Symmetry sectors of the Hubbard model on a tetrahedron

The bonds ⟨ij⟩ are 1–2, 1–3, 1–4, 2–3, 2–4, 3–4. N electrons hop with amplitude −t, and a doubly occupied site costs U. Enclose the lowest eigenvalue E₀, and find its symmetry, for
  N = 5; t = −1; U = 8

Bounds are rounded outwards (lower ones down, upper ones up).

Label an empty site 0 and a full one 2, and order the creation operators by site, ↑ before ↓. A symmetry relabels them, and reordering gives a sign. Take Sᶻ = 1/2, which every multiplet has. Split the 24 states by their signs under the site swap (1 2)(3 4) and the site swap (1 3)(2 4). In a sector, the amplitudes of a few configurations fix the rest, and each row below gives Hψ at one of them.

Sector (+ +), on 22↑0, 2↑20, 2↑↑↓, 2↑↓↑, 2↑02, 2↓↑↑: [[17, −1, −1, 1, −1, 0], [−1, 17, 1, 0, −1, −1], [−1, 1, 9, 1, 0, 1], [1, 0, 1, 9, −1, 1], [−1, −1, 0, −1, 17, 1], [0, −1, 1, 1, 1, 9]]. Each diagonal entry, less the sizes of the rest of its row, gives the start of a Gershgorin disc: 13, 13, 5, 5, 13, 5. So no level is below 5.

Sector (+ −), on 22↑0, 2↑20, 2↑↑↓, 2↑↓↑, 2↑02, 2↓↑↑: [[17, −1, −1, 1, −1, 0], [−1, 15, 1, −2, −1, 1], [−1, 1, 7, 1, 2, −1], [1, −2, 1, 7, −1, −1], [−1, −1, 2, −1, 15, −1], [0, 1, −1, −1, −1, 9]]. Its characteristic polynomial is x⁶ − 70x⁵ + 1971x⁴ − 28452x³ + 221143x² − 874422x + 1370453 = (x − 7)(x² − 26x + 157)(x³ − 37x² + 411x − 1247). At x = 4.93 − u, x³ − 37x² + 411x − 1247 is −(u³ + 22.21u² + 119.0947u + 0.228…), which has no zero for u ≥ 0, and at x = 4.94 it has the other sign, about 0.96. The factor x − 7 vanishes at 7 and x² − 26x + 157 first vanishes at 13 − 2√3 ≈ 9.54. So the lowest root lies between 4.93 and 4.94.

Sector (− +), on 22↑0, 2↑20, 2↑↑↓, 2↑↓↑, 2↑02, 2↓↑↑: [[15, −1, −1, −1, 1, 2], [−1, 17, 1, 0, 1, −1], [−1, 1, 7, −1, 2, 1], [−1, 0, −1, 9, −1, −1], [1, 1, 2, −1, 15, −1], [2, −1, 1, −1, −1, 7]]. Its polynomial is that of (+ −).

Sector (− −), on 22↑0, 2↑20, 2↑↑↓, 2↑↓↑, 2↑02, 2↓↑↑: [[15, −1, −1, −1, 1, 2], [−1, 15, 1, −2, 1, 1], [−1, 1, 9, −1, 0, −1], [−1, −2, −1, 7, −1, 1], [1, 1, 0, −1, 17, 1], [2, 1, −1, 1, 1, 7]]. Its polynomial is that of (+ −).

So 4.93 ≤ E₀ ≤ 4.94, in sectors (+ −), (− +) and (− −). Every level of the other sector is at least 0.06 higher. A bound from the fully symmetric sector alone would have been false.